Moment hierarchy for the spin-1/2 XYZ model on a six-coordinated cubic net, η = 0.5, Δ = 0.2

Spins 1/2 with Pauli matrices X, Y, Z sit on an infinite six-coordinated cubic net. Its 3D cell has four sites (A1 to A4), and A2(1,0,−1) is A2 shifted by (1,0,−1) cells. Each cell's twelve bonds are equivalent, with J = 1: A1–A2, A1–A2(1,0,−1), A1–A3, A1–A3(1,−1,0), A1–A4(0,−1,0), A1–A4(0,0,−1), A2–A3(0,−1,0), A2–A3(0,0,1), A2–A4, A2–A4(−1,−1,0), A3–A4, A3–A4(−1,0,−1).
H = Σ J (XᵢXⱼ + η YᵢYⱼ + Δ ZᵢZⱼ) counts each bond once, with η = 0.5 and Δ = 0.2. Bound the ground-state energy per site, e.

Bounds and proved ranges are rounded outwards (lower ends down, upper ends up). Gaps and percentages come from the printed numbers.

Let x be the mean of ⟨XX⟩ over the bonds, y that of ⟨YY⟩ over the bonds and z that of ⟨ZZ⟩ over the bonds. Then e = 3x + 1.5 y + 0.6 z. Squares give a first bound. Products are symmetrized, so that anticommuting strings cancel, and a string outside H is bounded by ±1.
Call A1 site 0 and A2, A3, A4(0,−1,0), A4(0,0,−1), A2(1,0,−1), A3(1,−1,0) sites 1 to 6, with T₁ = X₀X₁+X₀X₂+X₀X₃+X₀X₄+X₀X₅+X₀X₆, T₂ = Y₀Y₁+Y₀Y₂+Y₀Y₃+Y₀Y₄+Y₀Y₅+Y₀Y₆ and T₃ = Z₀Z₁+Z₀Z₂+Z₀Z₃+Z₀Z₄+Z₀Z₅+Z₀Z₆. For V = 7.34 + T₁ + 0.53 T₂ + 0.27 T₃,
  0 ≤ V² = 53.8756 + 14.68 T₁ + 7.7804 T₂ + 3.9636 T₃ + T₁² + 1.06 T₁T₂ + 0.54 T₁T₃ + 0.2809 T₂² + 0.2862 T₂T₃ + 0.0729 T₃².
On average T₁ = 6x, T₂ = 6y, T₃ = 6z, T₁² ≤ 36, T₁T₂ = −6z, T₁T₃ = −6y, T₂² ≤ 36, T₂T₃ = −6x and T₃² ≤ 36, so 86.3628 x + 43.4424 y + 17.4216 z ≥ −102.6124.
Multiplying by 0.03453 gives e ≥ −3.54321 + R, with the remainder R = 0.0179 x − 0.00007 y − 0.00157 z (rounded away from zero). Since x ≥ −1, y ≤ 1 and z ≤ 1, R ≥ −0.01954. So e ≥ −3.5628.

Any state bounds e from above. These repeat a unit along the given cell vectors, perhaps with commuting or disjoint gates on top, so that interval arithmetic can evaluate them on the infinite lattice.
optimized unit | repeated by | e ≤
eight unentangled spins | (1,1,0) (1,0,1) (0,1,1) | −3 + 10⁻⁶
eight spins with 24 commuting gates exp(−iθSᶻSᶻ), one a bond, in local axes | (1,1,0) (1,0,1) (0,1,1) | −3.0724
one 16-site cluster | (1,0,1) (1,0,−1) (0,2,0) | −3.0368
one 16-site cluster joined by four 4-site gates | (1,0,1) (1,0,−1) (0,2,0) | −3.0611

The matrix ⟨P†Q⟩ over any list of operators is positive semidefinite in every state. A ground state averaged over symmetries keeps its energy, so entries can be equated under translations and 48 point operations, and many vanish or coincide by spin symmetries and time reversal. Optimizing over the remaining entries, or moments, is a semidefinite program, whose dual certificate is verified in interval arithmetic. The list is centred on A1, with 1 included, and reach is the sum of an operator's sites' distances from the centre, in bonds. For example, with A1, A2, A3, A4(0,−1,0) as sites 0 to 3, the matrix's real part includes
P \ Q | X₀ | X₁ | X₂ | iZ₀Y₂ | iZ₀Y₃
X₀ | 1 | x | x | y | y
X₁ | x | 1 | ⟨X₁X₂⟩ | 0 | 0
X₂ | x | ⟨X₁X₂⟩ | 1 | −z | 0
iZ₀Y₂ | y | 0 | −z | 1 | ⟨Y₂Y₃⟩
iZ₀Y₃ | y | 0 | 0 | ⟨Y₂Y₃⟩ | 1

rung | operators added (how many) | moments | e ≥ | relative gap to −3.0724 | uncertified x, y, z | seconds
1 | X, Y, Z to reach 1 (21); H's own bond strings to reach 1 (18) | 12 | −3.1551 | 2.7% | −0.94, −0.16, −0.15 | <0.1
2 | X, Y, Z to reach 2 (93) | 63 | −3.1551 | 2.7% | −0.94, −0.16, −0.15 | <0.1
3 | other Pauli strings on bonds to reach 1 (36) | 63 | −3.0946 | 0.72% | −0.96, −0.10, −0.09 | <0.1
4 | products of spins two steps apart to reach 2 (351) | 699 | −3.0842 | 0.38% | −0.97, −0.09, −0.08 | 0.8
5 | three-spin products to reach 2 (405) | 699 | −3.0777 | 0.17% | −0.97, −0.08, −0.07 | 0.8
6 | H's own bond strings to reach 3 (108); other Pauli strings on bonds to reach 3 (216); three-spin products to reach 3 (1215) | 2535 | −3.0746 | 0.072% | −0.97, −0.07, −0.07 | 14
Three-spin products live on connected triples.

Starting from rung 5's −3.0777, each group of operators is either dropped or extended by one shell, and the extensions' gains were used to choose rung 6:
operators | e ≥ if dropped | next reach (how many) | moments | e ≥ if extended
X, Y, Z | −3.0777 | 3 (291) | 2616 | −3.0773
H's own bond strings | −3.0777 | 3 (108) | 1527 | −3.0764
other Pauli strings on bonds | −3.0777 | 3 (216) | 1791 | −3.0755
products of spins two steps apart | −3.0876 | not run | – | –
three-spin products | −3.0842 | 3 (1215) | 2535 | −3.0746
Dropping products of spins two steps apart costs most, 0.0099 or 187% of that rung's gap. Of the extensions that were run, that of three-spin products gains most, 0.0031 or 58% of that rung's gap. Adding other Pauli strings on bonds gained 0.0605 at first, but none of that is lost by dropping them now.

Rung 6 raises the −3.5628 worked out above to −3.0746, with a separate certificate that isn't printed. So −3.0746 ≤ e ≤ −3.0724, which is 0.0724 to 0.0746 below the unentangled state's −3. Diagonalizing 16 sites with periods (1,1,1) (1,1,−1) (1,−1,1) gives an uncertified −1.2999, which the upper bound rules out for the infinite lattice. Minimizing and maximizing a mean under rung 5 and e ≤ −3.0724 bounds it too.
symmetry-averaged mean | rung 6, uncertified | best trial state | proved range
x | −0.974 | −0.977 | −0.985 to −0.955
y | −0.073 | −0.068 | −0.101 to −0.056
z | −0.070 | −0.068 | −0.095 to −0.054
XX on A1–A4 (2 steps) | 0.969 | not run | 0.947 to 0.983
XX on A1–A2(0,1,0) (2 steps) | 0.969 | not run | 0.947 to 0.983
XX on A1–A1(1,0,0) (3 steps) | −0.969 | not run | −0.991 to −0.930
XX on A1–A4(1,0,0) (3 steps) | −0.969 | not run | not run
XX on A1–A1(1,1,0) (4 steps) | 0.969 | not run | not run

At other values of Δ, rung 5 and a state with commuting gates, its repeating unit and angles chosen afresh for each row, give these bounds, beside the rung's uncertified means:
Δ | e ≥ | e ≤ | relative gap | x | y | z | XX on A1–A4
−0.4 | −3.0017 | −3.0014 | 0.010% | −1.00 | −0.01 | −0.01 | 1.00
−0.2 | −3.0144 | −3.0134 | 0.033% | −0.99 | −0.03 | −0.03 | 0.99
0 | −3.0397 | −3.0372 | 0.082% | −0.99 | −0.06 | −0.05 | 0.98
0.4 | −3.1292 | −3.1186 | 0.34% | −0.95 | −0.10 | −0.10 | 0.95
0.6 | −3.1971 | −3.1752 | 0.69% | −0.93 | −0.12 | −0.13 | 0.91
1 | −3.4665 | −3.3168 | 4.5% | −0.53 | −0.18 | −0.53 | 0.45